A ferromagnet with one antiferromagnetic bond on a graph of six sites and twelve bonds

For spins ½, Dᵢⱼ = 1/4 − Sᵢ·Sⱼ projects a pair on its singlet. Up to which K is the polarized state, of energy 0, a ground state?
  (a) H = D₁₂ + 2D₁₃ + 2D₁₄ + 4D₁₅ + D₂₅ + D₂₆ + 4D₃₅ + 2D₃₆ + 4D₄₅ + 2D₄₆ + 4D₅₆ − K·D₃₄
  (b) H = D₁₂ + 4D₁₃ + 4D₁₄ + D₁₅ + 4D₂₅ + D₂₆ + 4D₃₄ + 4D₃₆ + 4D₄₅ + 4D₄₆ + D₅₆ − K·D₃₅
  (c) H = 3D₁₂ + D₁₃ + D₁₄ + D₁₅ + 3D₂₅ + 3D₂₆ + D₃₅ + D₃₆ + D₄₅ + D₄₆ + D₅₆ − K·D₃₄
  (d) H = D₁₂ + 4D₁₃ + 4D₁₄ + 2D₁₅ + 2D₂₅ + D₂₆ + 2D₃₅ + 4D₃₆ + 2D₄₅ + 4D₄₆ + 2D₅₆ − K·D₃₄

Bounds are rounded outwards (lower ones down, upper ones up).

(a) By the octopus inequality of Caputo, Liggett and Richthammer, a star of positive couplings obeys Σᵢ JᵢDₖᵢ ≥ Σ JᵢJⱼDᵢⱼ/ΣJ, summed over the pairs of its ends, just as a star of conductances equals a mesh. Remove sites 2, 1, 5 and 6 in turn:
  D₁₂ + D₂₅ + D₂₆ ≥ (1/3)D₁₅ + (1/3)D₁₆ + (1/3)D₅₆, making (13/3)D₁₅ and (13/3)D₅₆
  2D₁₃ + 2D₁₄ + (13/3)D₁₅ + (1/3)D₁₆ ≥ (6/13)D₃₄ + D₃₅ + (1/13)D₃₆ + D₄₅ + (1/13)D₄₆ + (1/6)D₅₆, making 5D₃₅, (27/13)D₃₆, 5D₄₅, (27/13)D₄₆ and (9/2)D₅₆
  5D₃₅ + 5D₄₅ + (9/2)D₅₆ ≥ (50/29)D₃₄ + (45/29)D₃₆ + (45/29)D₄₆, making (824/377)D₃₄, (1368/377)D₃₆ and (1368/377)D₄₆
  (1368/377)D₃₆ + (1368/377)D₄₆ ≥ (684/377)D₃₄, making 4D₃₄
So H ≥ (4 − K)D₃₄, whatever the number of flipped spins.

One flipped spin with amplitudes cᵢ has 2⟨ψ|Dᵢⱼ|ψ⟩ = (cᵢ − cⱼ)². Take the network's voltages, in reverse order: c₃ = 2, c₄ = 0,
  c₆ = (c₃ + c₄)/2 = 1
  c₅ = (10c₃ + 10c₄ + 9c₆)/29 = 1
  c₁ = (6c₃ + 6c₄ + 13c₅ + c₆)/26 = 1
  c₂ = (c₁ + c₅ + c₆)/3 = 1
Then 2⟨ψ|H|ψ⟩ = 2·1² + 2·1² + 4·1² + 2·1² + 4·1² + 2·1² − 2²K = 16 − 4K. The threshold is exactly K = 4.

Subtracting the mean of c leaves this unchanged, and makes the squared norm 8 − 6²/6 = 2. At K = 5, then, the ground-state energy is at least 4 − 5 = −1 and at most (16 − 20)/(2·2) = −1. Numerically (uncertified) it is −1.000.

(b) Remove sites 2, 1, 4 and 6 in turn:
  D₁₂ + 4D₂₅ + D₂₆ ≥ (2/3)D₁₅ + (1/6)D₁₆ + (2/3)D₅₆, making (5/3)D₁₅ and (5/3)D₅₆
  4D₁₃ + 4D₁₄ + (5/3)D₁₅ + (1/6)D₁₆ ≥ (96/59)D₃₄ + (40/59)D₃₅ + (4/59)D₃₆ + (40/59)D₄₅ + (4/59)D₄₆ + (5/177)D₅₆, making (332/59)D₃₄, (240/59)D₃₆, (276/59)D₄₅, (240/59)D₄₆ and (100/59)D₅₆
  (332/59)D₃₄ + (276/59)D₄₅ + (240/59)D₄₆ ≥ (5727/3127)D₃₅ + (4980/3127)D₃₆ + (4140/3127)D₅₆, making (133/53)D₃₅, (300/53)D₃₆ and (160/53)D₅₆
  (300/53)D₃₆ + (160/53)D₅₆ ≥ (2400/1219)D₃₅, making (103/23)D₃₅
So H ≥ (103/23 − K)D₃₅.

The voltages are c₃ = 92, c₅ = 0,
  c₆ = (15c₃ + 8c₅)/23 = 60
  c₄ = (83c₃ + 69c₅ + 60c₆)/212 = 53
  c₁ = (24c₃ + 24c₄ + 10c₅ + c₆)/59 = 60
  c₂ = (c₁ + 4c₅ + c₆)/6 = 20
Then 2⟨ψ|H|ψ⟩ = 40² + 4·32² + 4·7² + 60² + 4·20² + 40² + 4·39² + 4·32² + 4·53² + 4·7² + 60² − 92²K = 37904 − 8464K. The threshold is exactly K = 103/23 ≈ 4.4783.

The squared norm becomes 18873 − 285²/6 = 10671/2. At K = 5, then, the ground-state energy is at least 103/23 − 5 = −12/23 ≥ −0.5218 and at most (37904 − 42320)/(2·(10671/2)) = −1472/3557 ≤ −0.4138. Numerically it is −0.423.

(c) Remove sites 2, 1, 5 and 6 in turn:
  3D₁₂ + 3D₂₅ + 3D₂₆ ≥ D₁₅ + D₁₆ + D₅₆, making 2D₁₅ and 2D₅₆
  D₁₃ + D₁₄ + 2D₁₅ + D₁₆ ≥ (1/5)D₃₄ + (2/5)D₃₅ + (1/5)D₃₆ + (2/5)D₄₅ + (1/5)D₄₆ + (2/5)D₅₆, making (7/5)D₃₅, (6/5)D₃₆, (7/5)D₄₅, (6/5)D₄₆ and (12/5)D₅₆
  (7/5)D₃₅ + (7/5)D₄₅ + (12/5)D₅₆ ≥ (49/130)D₃₄ + (42/65)D₃₆ + (42/65)D₄₆, making (15/26)D₃₄, (24/13)D₃₆ and (24/13)D₄₆
  (24/13)D₃₆ + (24/13)D₄₆ ≥ (12/13)D₃₄, making (3/2)D₃₄
So H ≥ (3/2 − K)D₃₄.

The voltages are c₃ = 2, c₄ = 0,
  c₆ = (c₃ + c₄)/2 = 1
  c₅ = (7c₃ + 7c₄ + 12c₆)/26 = 1
  c₁ = (c₃ + c₄ + 2c₅ + c₆)/5 = 1
  c₂ = (c₁ + c₅ + c₆)/3 = 1
Then 2⟨ψ|H|ψ⟩ = 1² + 1² + 1² + 1² + 1² + 1² − 2²K = 6 − 4K. The threshold is exactly K = 3/2 = 1.5.

The squared norm becomes 8 − 6²/6 = 2. At K = 2, then, the ground-state energy is at least 3/2 − 2 = −1/2 = −0.5 and at most (6 − 8)/(2·2) = −1/2 = −0.5. Numerically it is −0.500.

(d) Remove sites 2, 1, 5 and 6 in turn:
  D₁₂ + 2D₂₅ + D₂₆ ≥ (1/2)D₁₅ + (1/4)D₁₆ + (1/2)D₅₆, making (5/2)D₁₅ and (5/2)D₅₆
  4D₁₃ + 4D₁₄ + (5/2)D₁₅ + (1/4)D₁₆ ≥ (64/43)D₃₄ + (40/43)D₃₅ + (4/43)D₃₆ + (40/43)D₄₅ + (4/43)D₄₆ + (5/86)D₅₆, making (126/43)D₃₅, (176/43)D₃₆, (126/43)D₄₅, (176/43)D₄₆ and (110/43)D₅₆
  (126/43)D₃₅ + (126/43)D₄₅ + (110/43)D₅₆ ≥ (7938/7783)D₃₄ + (6930/7783)D₃₆ + (6930/7783)D₄₆, making (454/181)D₃₄, (902/181)D₃₆ and (902/181)D₄₆
  (902/181)D₃₆ + (902/181)D₄₆ ≥ (451/181)D₃₄, making 5D₃₄
So H ≥ (5 − K)D₃₄.

The voltages are c₃ = 2, c₄ = 0,
  c₆ = (c₃ + c₄)/2 = 1
  c₅ = (63c₃ + 63c₄ + 55c₆)/181 = 1
  c₁ = (16c₃ + 16c₄ + 10c₅ + c₆)/43 = 1
  c₂ = (c₁ + 2c₅ + c₆)/4 = 1
Then 2⟨ψ|H|ψ⟩ = 4·1² + 4·1² + 2·1² + 4·1² + 2·1² + 4·1² − 2²K = 20 − 4K. The threshold is exactly K = 5.

The squared norm becomes 8 − 6²/6 = 2. At K = 6, then, the ground-state energy is at least 5 − 6 = −1 and at most (20 − 24)/(2·2) = −1. Numerically it is −1.000.